Temple and Schur bounds for Fe₄ as a sulfide-bridged cubane

Sites 1, 3, 4 are Fe²⁺ (s = 2); site 2 is Fe³⁺ (s = 5/2). H = Σ J Sᵢ·Sⱼ over 6 bonds (model values, cm⁻¹):
J = 180 on 2–3, 2–4
J = 170 on 1–4
J = 150 on 1–2, 1–3, 3–4
Bound E(S), the lowest energy of total spin S, and find the ground state's spin.

Bounds are rounded outwards (lower ones down, upper ones up), and the squared elements w and the terms of Schur's sum are rounded up. Errors and differences come from the printed numbers.

With S(…) summing spins, H is H₀ = 150 S₃·S₄ + 180 S₂·S(3,4) + 150 S₁·S(2,3,4) plus V = 20 S₁·S₄. If S(3,4) and S(2,3,4) have spins a and b, H₀ has Kambe's levels ε = −15 a(a+1) + 15 b(b+1) + 75 S(S+1) − 2137.5. Also 20 S₁·S₄ ≥ −20×2×(2 + 1) = −120.

By Weyl, a sector's nth level is at least its nth ε − 120; ρ is this bound for n = 2. Its first Kambe state has ⟨H⟩ = η ≥ E, where each bond of V adds J × projection factors × the dot product of the groups it joins. V's squared elements w to other states follow from 6j symbols, and only nonzero ones are listed. Temple gives E ≥ η − Σw/(ρ − η) if η < ρ. The Schur complement gives E ≥ L if L < ρ and Σ w/(ε − 120 − L) ≤ η − L.

S = 1/2, 9 multiplets: (a, b) = (4, 3/2) at ε = −2325, (4, 5/2) at −2250, (3, 3/2) at −2205, (3, 5/2) at −2130, …
  η = −2325 + 20×(−9/2) = −2415, and ρ = −2370.
  To (4, 5/2) at −2250: w = 20²×1/2 = 200
  To (3, 3/2) at −2205: w = 20²×243/140 < 694.29
  To (3, 5/2) at −2130: w = 20²×1/70 < 5.7143
  Temple: E ≥ −2415 − 900.0043/45 ≥ −2435.01.
  Schur: L = −2425.54 works, as 200/55.54 + 694.29/100.54 + 5.7143/175.54 ≤ 3.6011 + 6.9057 + 0.0326 = 10.5394 ≤ 10.54.

S = 3/2, 15 multiplets: (a, b) = (4, 3/2) at ε = −2100, (3, 1/2) at −2025, (4, 5/2) at −2025, (3, 3/2) at −1980, …
  η = −2100 + 20×(−3) = −2160, and ρ = −2145.
  To (3, 1/2) at −2025: w = 20²×27/14 < 771.5
  To (4, 5/2) at −2025: w = 20²×7/4 = 700
  To (3, 3/2) at −1980: w = 20²×27/35 < 308.6
  To (3, 5/2) at −1905: w = 20²×1/20 = 20
  Temple: E ≥ −2160 − 1800.1/15 ≥ −2280.01, worse than Weyl's −2220.
  Schur: L = −2193.66 works, as 771.5/48.66 + 700/48.66 + 308.6/93.66 + 20/168.66 ≤ 15.855 + 14.386 + 3.295 + 0.119 = 33.655 ≤ 33.66.

Diagonalization certifies −2421.0913 ≤ E(1/2) ≤ −2421.0912. Errors from that upper end, relative to η − E ≈ −2415 + 2421.0912 = 6.0912, with Schur and Ritz keeping the lowest Kambe states exactly:
  Weyl: ≥ −2445 (393%)
  Temple: ≥ −2435.01 (229%)
  1 state: ≥ −2425.54 (73%), ≤ −2415 (100%)
  2 states: ≥ −2423.51 (40%), ≤ −2417.29 (62%)
  3 states: ≥ −2421.32 (3.8%), ≤ −2420.67 (6.9%)
  5 states: ≥ −2421.1000 (0.14%), ≤ −2421.069 (0.36%)
  8 states: ≥ −2421.0913 (<0.01%), ≤ −2421.0911 (<0.01%)
Second-order perturbation theory, −2415 − 200/75 − 694.29/120 − 5.7143/195 ≈ −2423.48, is too low by 39% of η − E.

For other spins Weyl gives E(5/2) ≥ −1845 from (4, 3/2), E(7/2) ≥ −1320 from (4, 3/2), E(9/2) ≥ −570 from (4, 5/2), and no less for the rest. So S = 1/2 is lowest, by between −2193.66 + 2421.0912 = 227.4312 and −2160 + 2421.0913 = 261.0913 cm⁻¹.